Ising model on the hyperkagome lattice, with J₁, J₂, J₂″ and J₂‴

The infinite hyperkagome lattice has sites (1,−1,−1), (2,0,−1), (−1,1,−1), (1,0,0), (0,1,0), (−1,2,0), (−1,−1,1), (0,0,1), (2,2,1), (0,−1,2), (2,1,2), (1,2,2), repeated with periods (4,0,0), (0,4,0) and (0,0,4), with metric R² = x² + y² + z². Each site has a spin σ = ±1, and H = Σ J σᵢσⱼ, counting each pair once, with couplings labelled by symmetry class.

class | R² | example | pairs per site
1 | 2 | (1,0,0) to (0,1,0) | 2
2 | 6 | (2,0,−1) to (0,1,0) | 2
2″ | 6 | (0,1,0) to (2,2,1) | 1
2‴ | 6 | (1,0,0) to (2,2,1) | 1

Bound the ground-state energy per site, E₀, for (J₁, J₂, J₂″, J₂‴) = (3, 3, 1, 1), (−5, 2, 1, 1), (3, 1, 1, −1), (10, −1, −2, 2) and (−4, 3, −3, 2).

With spatial averages C = ⟨σᵢσⱼ⟩, the energy per site is E = 2J₁C₁ + 2J₂C₂ + J₂″C₂″ + J₂‴C₂‴. An inequality that holds in every state of a small cluster can be averaged over all the cluster's symmetry images. That makes it a linear constraint on these moments in any configuration, periodic or not. Below, a, b, c, … are the values on a cluster's sites, in order, and brackets give the classes of their pairs. Each step adds a constraint that the last optimum violates, and minimizes E again. The steps were picked from a wider search, with the final certificate known.

For (3, 3, 1, 1), E = 6C₁ + 6C₂ + C₂″ + C₂‴. Term by term, E ≥ −14 at the moments (C₁, C₂, C₂″, C₂‴) = (−1, −1, −1, −1).
On the triangle a (2,0,−1), b (1,0,0), c (0,1,0) [ab, bc in class 1; ac in 2], ⟨(a+b+c)²⟩ = 3 + 4C₁ + 2C₂ ≥ 1, as the sum is odd, so L₁ = 1 + 2C₁ + C₂ ≥ 0. It was −2 at the last optimum; now linear programming gives E ≥ −8 at (0, −1, −1, −1).
On the equilateral triangle a (−1,2,0), b (0,0,1), c (−2,1,2) [ab, ac in 2; bc in 2‴], (a+b+c)² ≥ 1 gives L₂ = 1 + 2C₂ + C₂‴ ≥ 0. It was −2; now E ≥ −6 at (0, −1, −1, 1).
On (1,0,0), (3,−1,1), (2,1,2) [all pairs in class 2″], (a+b+c)² ≥ 1 gives L₃ = 1 + 3C₂″ ≥ 0. It was −2; now E ≥ −16/3 at (0, −1, −1/3, 1).
On (1,0,0), (0,1,0), (2,2,1) [ab in 1; bc in 2″; ac in 2‴], (b+c−a)² ≥ 1 gives L₄ = 1 − C₁ + C₂″ − C₂‴ ≥ 0. It was −1/3; now E ≥ −26/5 at (−1/15, −13/15, −1/3, 11/15).
The certificate is E + 26/5 = (16/5)L₁ + (7/5)L₂ + (1/5)L₃ + (2/5)L₄, in which no term is negative. From above, a search of periodic cells suggests σ = −1 only at (0,1,−8), (3,2,−8), (2,1,−6), (1,2,−6), (0,3,−6), (3,1,−5), (0,1,−4), (0,0,−3), (2,1,−2), (1,2,−2), (0,3,−2), (1,0,0), (0,1,0), (0,0,1), (2,2,1), (2,1,2), (1,2,2), (1,0,4), (0,1,4), (3,2,4), (2,2,5), (1,2,6), (1,3,7), (1,0,8), (0,1,8), (3,2,8), (1,2,10), (0,3,10), (3,1,11), (1,3,11), with periods (4,0,0), (0,4,0), (0,0,20) (60-site cell). Per cell 64 of 120, 112 of 120, 40 of 60 and 8 of 60 pairs are antiparallel, which matches the optimum, so E₀ = −26/5.
Relative to the ordering energy (a uniformly random configuration’s energy minus this one’s), 26/5, the gap went 169%, 54%, 15%, 2.6%, 0, and dropping one constraint reopens it to 118% (L₁), 41% (L₂), 7.7% (L₃) or 2.6% (L₄). For general couplings the multipliers are (4J₁ + 2J₂ − 2J₂‴)/5 on L₁, (4J₂ + J₂‴ − 2J₁)/5 on L₂, (2J₁ − 4J₂ + 5J₂″ + 4J₂‴)/15 on L₃ and (4J₂ − 2J₁ − 4J₂‴)/5 on L₄. Varying J₂″ alone, the proof holds for J₂″ ≥ 2/5. Below 2/5 the structure is beaten by σ = −1 only at (3,2,0), (3,3,1), (0,3,2), (2,0,3), (3,1,3), (1,3,3), with periods (4,0,0), (0,4,0), (0,0,4) (12-site cell), with moments (0, −1, 0, 1).

For (−5, 2, 1, 1), E = −10C₁ + 4C₂ + C₂″ + C₂‴. With L₁ to L₄, E ≥ −12 at (1, −1, 1, 1).
On the sites of L₁, (a−b+c)² ≥ 1 gives L₅ = 1 − 2C₁ + C₂ ≥ 0. It was −2; now E ≥ −22/3 at (1, 1, −1/3, −1).
On the sites of L₂, (b+c−a)² ≥ 1 gives L₆ = 1 − 2C₂ + C₂‴ ≥ 0. It was −2; now E ≥ −19/3 at (1/2, 0, −1/3, −1).
On the sites of L₄, (a−b+c)² ≥ 1 gives L₇ = 1 − C₁ − C₂″ + C₂‴ ≥ 0. It was −1/6; now E ≥ −56/9 at (5/9, 1/9, −1/3, −7/9).
The certificate is E + 56/9 = (5/9)L₃ + (14/3)L₅ + (1/3)L₆ + (2/3)L₇. Take σ = −1 only at (2,2,−3), (2,1,−2), (1,2,−2), (2,0,−1), (3,1,−1), (1,3,−1), (1,0,0), (0,1,0), (0,0,1), (3,1,3), (0,1,4), (3,2,4), (0,0,5), (2,2,5), (3,3,5), (1,2,6), (0,3,6), (1,3,7), with periods (4,0,0), (0,4,0), (0,0,12) (36-site cell). Per cell 16 of 72, 32 of 72, 24 of 36 and 32 of 36 pairs are antiparallel, which matches the optimum, so E₀ = −56/9.
Relative to the ordering energy, 56/9, the gap went 93%, 18%, 1.8%, 0, and dropping one constraint reopens it to 13% (L₃), 93% (L₅), 7.1% (L₆) or 1.8% (L₇). As C₁ = 5/9 + (1/9)L₃ − (2/3)L₅ − (1/3)L₆ + (1/3)L₇, any configuration within ε of E₀ has 5/9 − ε ≤ C₁ ≤ 5/9 + (1/2)ε.

For (3, 1, 1, −1), E = 6C₁ + 2C₂ + C₂″ − C₂‴. With L₁ to L₇, E ≥ −16/3 at (−1, 1, −1/3, 1).
On (1,0,0), (0,1,0), (0,0,1) [all pairs in class 1], (a+b+c)² ≥ 1 gives L₈ = 1 + 3C₁ ≥ 0. It was −2; now E ≥ −4 at (−1/3, −1/3, −1/3, 1).
The certificate is E + 4 = 2L₁ + (1/3)L₃ + (2/3)L₈ + (1 − C₂‴). Take σ = −1 only at (1,0,−4), (0,0,−3), (2,1,−2), (0,3,−2), (1,−1,−1), (3,1,−1), (2,4,−1), (3,−6,0), (0,−3,0), (3,−2,0), (0,1,0), (3,−5,1), (0,0,1), (3,3,1), (0,4,1), (2,6,1), (3,7,1), (1,−2,2), (0,−1,2), (2,1,2), (1,2,2), (2,5,2), (3,−3,3), (2,4,3), (1,7,3), (1,0,4), (0,1,4), (2,2,5), (1,2,6), (2,0,7), with periods (4,0,0), (0,8,−4), (0,4,8) (60-site cell). Per cell 80 of 120, 80 of 120, 40 of 60 and 8 of 60 pairs are antiparallel, and the moments are (−1/3, −1/3, −1/3, 11/15), so −4 ≤ E₀ ≤ −56/15. The gap, 4/15, comes from 1 − C₂‴ = 4/15. The search did not close it.
Relative to the ordering energy, 56/15, the gap went 43%, 7.1%, and dropping one constraint widens it to 43% (L₁) or 43% (L₈). Dropping just L₃ costs nothing. The simpler choice of σ = −1 only at (1,−2,−2), (2,1,−2), (0,3,−2), (1,−1,−1), (3,1,−1), (1,3,−1), (2,4,−1), (3,−2,0), (0,1,0), (0,5,0), (0,0,1), (3,3,1), (1,−2,2), (0,−1,2), (2,1,2), (0,3,2), (3,1,3), (1,3,3), (3,5,3), (1,0,4), (0,5,4), (2,−2,5), (0,0,5), (3,3,5), with periods (4,0,0), (0,8,0), (0,0,8) (48-site cell) has moments (−1/3, −1/3, −1/3, 1/2), so the certificate's nonzero term is 1 − C₂‴ = 1/2, and it lies 1/2 above the lower bound.

For (10, −1, −2, 2), E = 20C₁ − 2C₂ − 2C₂″ + 2C₂‴. With L₁ to L₈, E ≥ −10 at (−1/3, 1/3, 1, −1/3).
The certificate is E + 10 = L₆ + L₇ + 7L₈ + (1 − C₂″). Take σ = −1 only at (2,1,−2), (2,0,−1), (3,−2,0), (0,1,0), (0,0,1), (2,2,1), (3,3,1), (1,2,2), (0,3,2), (1,−1,3), (3,1,3), (1,0,4), with periods (4,0,0), (0,4,4), (0,4,−4) (24-site cell). Per cell 32 of 48, 16 of 48, 0 of 24 and 16 of 24 pairs are antiparallel, which matches the optimum, so E₀ = −10.
Relative to the ordering energy, 10, dropping one constraint reopens the gap to 13% (L₆), 6.7% (L₇) or 120% (L₈). For general couplings the multipliers are −J₂ on L₆, J₂ + J₂‴ on L₇, (2J₁ + J₂ + J₂‴)/3 on L₈ and −J₂ − J₂″ − J₂‴ on (1 − C₂″). Varying J₂ alone, the proof holds for −2 ≤ J₂ ≤ 0. Above 0 the structure is beaten by σ = −1 only where 2x + z ≡ 0, 1 mod 4 (12-site cell), with moments (−1/3, −1/3, 1, −1/3).

For (−4, 3, −3, 2), E = −8C₁ + 6C₂ − 3C₂″ + 2C₂‴. With L₁ to L₈, E ≥ −39/5 at (1/5, −3/5, 1, 1/5).
On a (2,2,1), b (0,1,0), c (2,0,−1), d (3,−2,0), e (4,0,1), f (3,1,3) [bc, de, fa in 2; ab, cd, ef in 2″], one of a = b, b ≠ c, c = d, d ≠ e, e = f, f ≠ a must fail. Their failure rates obey 3(1 − C₂″)/2 + 3(1 + C₂)/2 ≥ 1, or L₉ = 4 + 3C₂ − 3C₂″ ≥ 0. It was −4/5; now E ≥ −155/21 at (5/21, −11/21, 17/21, 1/21).
On a (0,−1,−2), b (1,−1,−1), c (−2,0,−1), d (−1,1,−1), e (−1,−2,0), f (1,0,0), g (0,1,0), k (−1,−1,1), l (0,0,1), add these lines, whose means follow the arrows:
  −(ab + bf + cd + dg + ek + fg + fl + gl + kl) → −9C₁
  af + bl + cg + df + el + gk → 6C₂
  −(ac + ae + ce) → −3C₂″
  ad + be + ck → 3C₂‴
  bd + bk + dk − (ag + cl + ef) → 0, in a further class 3, with R² = 8
Over 2⁹ states the least sum is −7, so L₁₀ = 7 − 9C₁ + 6C₂ − 3C₂″ + 3C₂‴ ≥ 0. It was −4/7; now E ≥ −7 at (1/3, −1/3, 1, 1/3).
The certificate is E + 7 = L₅ + (1/3)L₉ + (2/3)L₁₀. Take σ = −1 only at (1,0,0), (0,1,0), (3,2,0), (3,−1,1), (0,0,1), (2,2,1), (0,−1,2), (2,1,2), (1,2,2), (1,−1,3), (2,0,3), (3,1,3), with periods (4,0,0), (0,4,4), (0,4,−4) (24-site cell). Per cell 16 of 48, 32 of 48, 0 of 24 and 8 of 24 pairs are antiparallel, which matches the optimum, so E₀ = −7.
Relative to the ordering energy, 7, the gap went 11%, 5.4%, 0, and dropping one constraint reopens it to 9.5% (L₅), 6.3% (L₉) or 5.4% (L₁₀). The simpler choice of σ = −1 only at (3,2,0), (3,3,1), (0,3,2), (2,0,3), (3,1,3), (1,3,3), with periods (4,0,0), (0,4,0), (0,0,4) (12-site cell) has moments (0, −1, 0, 1), so the certificate's nonzero terms are L₉ = 1 and L₁₀ = 4, and it lies (1/3)·1 + (2/3)·4 = 3 above the lower bound.

The searches whose results were kept took 0.3 s, with candidate clusters and inequalities already listed.